Densest packings on the triangular lattice that avoid given separations

The infinite triangular lattice consists of the integer points (x, y), with metric R² = x² + xy + y². Each site has an occupation n = 0 or 1. Pairs fall into symmetry classes, and no two particles may form a pair of an excluded class.

class | R² | example | pairs per site
2 | 3 | (0,0) to (1,1) | 3
3 | 4 | (0,0) to (2,0) | 3
5 | 9 | (0,0) to (3,0) | 3
7 | 13 | (0,0) to (3,1) | 6
8 | 16 | (−3,0) to (1,0) | 3

Bound the greatest density θ of this hard-core gas, over all configurations, when the excluded classes are {2, 3, 5}, {2, 3, 5, 7} or {2, 3, 5, 7, 8}.

An inequality that holds in every state of a small cluster can be averaged over all the cluster's symmetry images. That makes it a linear constraint on θ = ⟨n⟩ in any configuration, periodic or not. Below, a, b, c, … are the values on a cluster's sites, in order, and brackets give the classes of their pairs.

Excluding {2, 3, 5}.
On the pair a (0,0), b (1,1) [excluded], ⟨(1−a)(1−b)⟩ = 1 − 2θ ≥ 0. Hence θ ≤ 1/2.
On the equilateral triangle a (2,0), b (0,1), c (1,2) [all pairs excluded], only one particle fits, so 1 − 3θ ≥ 0. Hence θ ≤ 1/3.
On the rhombus a (1,−1), b (−1,0), c (2,0), d (0,1) [all pairs excluded], only one particle fits, so 1 − 4θ ≥ 0. Hence θ ≤ 1/4.
With particles only at (0,0), (1,2), (1,3), with periods (2,2), (−2,4) (12-site 2√3×2√3 cell), θ = 1/4 is attained.

Excluding {2, 3, 5, 7}.
On a (1,−2), b (2,−2), c (−1,−1), d (0,−1), e (1,−1), f (2,−1), g (3,−1), k (−1,0), l (0,0), m (1,0), o (2,0), p (3,0), r (−2,1), s (−1,1), t (0,1), u (1,1), v (2,1), w (−2,2), β (−1,2), γ (0,2), ζ (1,2), η (2,2), κ (−1,3), ξ (0,3), add these lines, whose means follow the arrows:
  −2(c + η) − 3(e + o + s + γ) − 4(a + f + l + m + p + r + t + u + β + ξ) − 5(b + g + w + κ) − 6(d + k + v + ζ) → −100θ
  2(el + fm + ls + ou + tβ + uγ) + ab + gp + rw + κξ − (bf + fg + lm + lt + mu + tu + wβ + βκ) − 2(ef + fo + sβ + βγ) → 0, in a further class 1, with R² = 1
  2(eβ + fs + fγ + oβ) + do + ev + kγ + sζ − (ao + bu + cm + ct + ep + gl + lκ + mη + rγ + sξ + tη + uw) → 0, in a further class 4, with R² = 7
  2(cu + lη) − (aβ + fr + fξ + pβ) → 0, in a further class 6, with R² = 12
  aζ + dξ + kp + rv − (bη + cg + cκ + wη) → 0, in a further class 8, with R² = 16
Over 588 allowed states the least sum is −16, so 4 − 25θ ≥ 0. Hence θ ≤ 4/25.
With particles only at (0,−1), (0,0), (2,1), (3,3), with periods (5,0), (0,5) (25-site 5×5 cell), θ = 4/25 is attained.

Excluding {2, 3, 5, 7, 8}.
On a cluster of 24 sites, optimized weights (not listed), checked on all 494 allowed states, give 11 − 71θ ≥ 0. Hence θ ≤ 11/71.
With particles only where 2x − y ≡ 0 mod 7 (7-site √7×√7 cell), θ = 1/7, which is 6/497 short.

excluded classes | sites in the largest cluster that the bound uses | upper bound | packing's density | gap relative to that density
{2, 3, 5} | 4 | 1/4 | 1/4 | 0
{2, 3, 5, 7} | 24 | 4/25 | 4/25 | 0
{2, 3, 5, 7, 8} | 24 | 11/71 | 1/7 | 8.5%